Energy bounds for the spin-½ Heisenberg–Ising chain with random bonds

An infinite chain has spins Sₙ of length ½ (ħ = 1). A bond of type A adds Sₙ·Sₙ₊₁ to H, and one of type B adds 0.5 SᶻₙSᶻₙ₊₁. Each bond is independently A with probability 1/2. Bound the ground-state energy per site, e.

Bounds are rounded outwards (lower ones down, upper ones up). Gaps and percentages come from the printed numbers.

Share each term equally among the windows of three spins that hold it. H is the sum of the windows' operators, so e is at least the mean of their lowest levels.

bonds | frequency | operator | lowest level
AA | 1/4 | 0.5 S₁·S₂ + 0.5 S₂·S₃ | −0.5
AB | 1/4 | 0.5 S₁·S₂ + 0.25 Sᶻ₂Sᶻ₃ | −(2 + √17)/16 ≈ −0.3827
BA | 1/4 | 0.25 Sᶻ₁Sᶻ₂ + 0.5 S₂·S₃ | −(2 + √17)/16 ≈ −0.3827
BB | 1/4 | 0.25 Sᶻ₁Sᶻ₂ + 0.25 Sᶻ₂Sᶻ₃ | −0.125

So e ≥ −0.3476.

On four spins equal shares give −0.3446. Shares may depend on the word, if they still add up along the chain. These optimized and rounded ones do better:

bonds | frequency | operator | lowest level
AAA | 1/8 | 0.3 S₁·S₂ + 0.4 S₂·S₃ + 0.3 S₃·S₄ | −(5 + 2√7)/20 ≈ −0.5146
AAB | 1/8 | 0.3 S₁·S₂ + 0.6 S₂·S₃ + 0.2 Sᶻ₃Sᶻ₄ | −0.5050
ABA | 1/8 | 0.1 S₁·S₂ + 0.1 Sᶻ₂Sᶻ₃ + 0.1 S₃·S₄ | −(2 + √17)/40 ≈ −0.1531
ABB | 1/8 | 0.1 S₁·S₂ + 0.3 Sᶻ₂Sᶻ₃ | −(1 + √13)/40 ≈ −0.1151
BAA | 1/8 | 0.2 Sᶻ₁Sᶻ₂ + 0.6 S₂·S₃ + 0.3 S₃·S₄ | −0.5050
BAB | 1/8 | 0.2 Sᶻ₁Sᶻ₂ + 0.8 S₂·S₃ + 0.2 Sᶻ₃Sᶻ₄ | −(2 + √17)/10 ≈ −0.6123
BBA | 1/8 | 0.3 Sᶻ₂Sᶻ₃ + 0.1 S₃·S₄ | −(1 + √13)/40 ≈ −0.1151
BBB | 1/8 | 0.5 Sᶻ₂Sᶻ₃ | −0.125

So e ≥ −0.3307.

From above, cut the chain into blocks in symmetrized ground states, so that cut bonds average to zero. For example, open blocks have ground energies −0.750 for A, −0.125 for B, −1.616 for AAA, −1.090 for AAB, −1.508 for ABA, −0.890 for ABB, −0.809 for BAB and −0.375 for BBB. Cuts chosen from left to right, each after seeing the bonds of the longest allowed block and the next bond, give e ≤ −0.263 for blocks of up to 2 spins, −0.293 for 4, −0.302 for 6, −0.3054 for 8 and −0.3070 for 10.

In the optimized lower bounds below, each window may pass to the next any operator on their common spins, which can beat the shares printed above. A gap is the distance to −0.3070, as a fraction of |e| ≈ 0.3070.

spins | words | equal shares | gap | optimized | gap | time
3 | 4 | −0.3476 | 13% | −0.3476 | 13% | 0.1 s
4 | 8 | −0.3446 | 12% | −0.327 | 6.5% | 0.5 s
5 | 16 | −0.333 | 8.5% | −0.319 | 3.9% | 2 s
6 | 32 | −0.330 | 7.5% | −0.3144 | 2.4% | 12 s

Hence −0.3144 ≤ e ≤ −0.3070. The lower bound comes from the optimized windows of six spins in this table, by a separate certificate that is not printed. As an uncertified estimate, a matrix-product state on a typical sample of 1500 bonds has −0.311 per site, which suggests that roughly 54% of this gap is the upper bound's.